Glauber dynamics of a lattice gas on the star lattice 3.12.12

Every site of the star lattice 3.12.12 (each site has 2 triangle bonds and 1 linking bond) has a particle (●) or none (○). A configuration's weight has a factor 0 per triangle bond with both ends occupied, 1/2 per linking bond with both ends occupied and 1/2 per particle. At rate 1 each site is redrawn given the rest. Bound the generator's least nonzero decay rate Δ, for all large periodic systems whose sides are multiples of 6 cells.

All bounds and ranges are rounded outwards (lower limits down, upper ones up). The percentage width comes from the printed bounds.

Dobrushin's bound. A one-site difference between two coupled copies heals at rate 1. It spreads to a neighbour no faster than its influence, the total variation by which it changes that neighbour's law. So Δ ≥ 1 − Σ influence. Throughout, outside neighbours are treated as independent, even if shared or adjacent, which only adds cases. A site's law, as one neighbour (the partner) changes, with one row for each value of its odds:
other neighbours | odds ●:○ without the partner | P(●) if the partner is ●, ○ | influence
triangle bond:
triangle ●, linking ● | 0:1 | 0, 0 | 0
triangle ○, linking ● | 1:4 | 0, 1/5 | 1/5
triangle ○, linking ○ | 1:2 | 0, 1/3 | 1/3
linking bond:
triangle ●● | 0:1 | 0, 0 | 0
triangle ○○ | 1:2 | 1/5, 1/3 | 2/15
Here 1 − (2·1/3 + 1·2/15) gives Δ ≥ 1/5.

Pairs. Minus the generator is a sum H of projectors hₓ = 1 − (conditional average over site x), which commute unless adjacent, so H² ≥ H + Σ{h,h′} over bonds. Also {h,h′} ≥ −c(h + h′), with c the two sites' maximal correlation given the rest. The largest distinct values:
bond | their odds without each other | joint weights | c²
triangle | 1:2, 1:2 | [[0,1], [1,2]] | 1²/(1·3·1·3) = 1/9
linking | 1:2, 1:2 | [[1,4], [4,8]] | 8²/(5·12·5·12) = 4/225
So the largest c on each bond equals the largest influence, and this gains nothing on Dobrushin.

The coefficient of h may depend on the other sites, which h leaves alone. An exact check shows {h,h′} + ah + a′h′ ≥ 0 with these a, listed by the site's odds without its partner, for partner ●, ○ (a dash where h vanishes):
linking bond: 1:2 → 0.34, 0.08
triangle bond: 1:4 → –, 0.21; 1:2 → –, 0.34
Over its bonds, a site's a add up to 0.34 + 2·0.21 = 0.76 amid triangle ○○, linking ●; 0.08 + 2·0.34 = 0.76 amid triangle ○○, linking ○. The largest possible sum is 0.76, so Δ ≥ 0.24.

Clusters. A semidefinite program shares the products in H² among the bonds and the connected sets of k sites, so that each set's Σb{h,h′} + Σah is ≥ 0 for every boundary. Then Δ ≥ 1 − Σa, summed over the sets that contain a site.
k | shapes | boundary cases | Δ ≥ (each a constant) | Δ ≥ (each a depends on the neighbours) | unknowns in the latter | seconds
2 | 2 | 7 | 0.199 | 0.261 | 4 | 0.01
3 | 2 | 22 | 0.538 | 0.567 | 16 | 0.03
4 | 3 | 42 | 0.573 | 0.588 | 30 | 0.08
5 | 3 | 78 | 0.586 | 0.595 | 51 | 0.3
Without the positive products of non-neighbours, k = 5 gives 0.575.

Upper bound. Δ ≤ ⟨H²⟩/⟨H⟩ for any test function. Take Σεₓuₓ, with u = 1, 0 on ●, ○ and ε having phases in multiples of π/3 whose differences have mean cosine −1/2 on triangle bonds and −1 on linking bonds (averaging over the pattern's symmetric images gives every such bond that mean). With dₓ = hₓuₓ, the ratio is 1 + 2Σ_bonds Re(ε*ε′)⟨dd′⟩/Σ_sites |ε|²⟨d²⟩. Each average lies between its extremes over all boundary conditions of a surrounding patch:
patch | ⟨d²⟩ | ⟨dd′⟩ triangle | ⟨dd′⟩ linking | Δ ≤
6 sites (0.01 s) | 0.119 to 0.143 | 0.0357 to 0.046 | 0.0094 to 0.015 | 0.685
10 sites (0.02 s) | 0.125 to 0.134 | 0.0378 to 0.0406 | 0.0094 to 0.0109 | 0.648
14 sites (0.04 s) | 0.129 to 0.132 | 0.0391 to 0.0403 | 0.0098 to 0.0107 | 0.630
20 sites (0.4 s) | 0.1299 to 0.1308 | 0.0396 to 0.0401 | 0.0102 to 0.0105 | 0.620
Per cell, the last is 1 + (−6·0.0396 − 6·0.0102)/(6·0.1308). So 0.595 ≤ Δ ≤ 0.620, a width of 4.0% of the upper bound.